Particular solutions in a convex pentagon

The vertices are A(1, 0), B(7, 1), C(6, 2), D(2, 2) and E(0, 1), anticlockwise. Enclose the lowest eigenvalues of the continuum −∇² with hard walls.

Bounds are rounded outwards (lower ones down, upper ones up), and the relative error ε is rounded up.

In polar coordinates about a corner, with θ = 0 on the next side and continuous across the polygon, write [ν] = J_ν(2.01r) sin νθ. If ν is a multiple of 180°/angle, this vanishes on both adjacent sides. The sum u of the terms below solves −∇²u = 2.01²u exactly, and is fitted to be small on the walls. Every fit starts from an accurate finite-element estimate of the level.

corner | angle | terms | r, θ at (2.6, 1.2) | value there
A | 125.54° | 0.33[1.434] + 1.33[2.868] + 0.84[4.301] + 0.47[5.735] | 2.000, 27.4° | 0.790
B | 54.46° | 0.52[3.305] | 4.405, 42.4° | −0.087
C | 135° | 0.06[4/3] − 0.01[8/3] − 0.46[4] − 1.12[16/3] | 3.493, 13.2° | −0.440
D | 153.43° | 1.67[1.173] − 0.66[2.346] + 0.37[3.519] − 0.62[4.693] | 1.000, 100.3° | 0.959
E | 71.57° | −0.63[2.515] + 0.5[5.030] | 2.608, 49.4° | −0.224

side | u at its midpoint, corner by corner | proved bound on its size along the side
AB | −0.0413 − 0.0741 + 0.1331 = 0.0177 | 0.019
BC | 0.0173 − 0.0204 + 0.0124 = 0.0093 | 0.011
CD | −0.0725 + 0.0599 + 0.0099 = −0.0027 | 0.012
DE | −0.2240 + 0.0853 + 0.1463 = 0.0076 | 0.0081
EA | 0.0105 + 0.2147 − 0.2172 = 0.0080 | 0.019

On the disc of radius 0.8 about (2.6, 1.2), the angular mean of u is 0.998 J₀(2.01r), whose square integrates to 0.998²π×0.8²(J₀² + J₁²), with J₀ = 0.451 and J₁ = 0.571 at the rim. So ‖u‖ ≥ 1.02. Then ε = (wall maximum)√area/‖u‖ ≤ 0.019√9/1.02 ≤ 0.056, and Moler–Payne puts a level between 2.01²/(1 ± ε), in [3.82, 4.28]. It is λ₁, since finite elements prove λ₂ ≥ 5.58. Longer sums, with the wavenumber refitted, give:

terms | relative error ε | lower | upper | time
16 | 0.059 | 3.83 | 4.32 | 0.2 s
24 | 0.014 | 4.02 | 4.14 | 0.3 s
32 | 0.00027 | 4.0759 | 4.0782 | 0.4 s
40 | 1.1×10⁻⁵ | 4.076994 | 4.077084 | 0.5 s
48 | 5.6×10⁻⁶ | 4.077016 | 4.077062 | 0.6 s

With one corner left out and all 32 terms placed at the others, ε is 0.074 without D (ν = 1.173), 0.018 without A (ν = 1.434), 0.0033 without C (ν = 4/3), 0.0013 without E (ν = 2.515) and 0.00048 without B (ν = 3.305).

Higher levels are enclosed in the same way, and numbered by finite-element bounds on their neighbours.

level | the one before ≤ | the next ≥ | ε, 48 terms | enclosure
2 | 4.08 | 7.19 | 1.4×10⁻⁵ | 5.63816 to 5.63833
3 | 5.64 | 9.09 | 0.00017 | 7.2847 to 7.2872
4 | 7.29 | 11.4 | 0.00012 | 9.2425 to 9.2449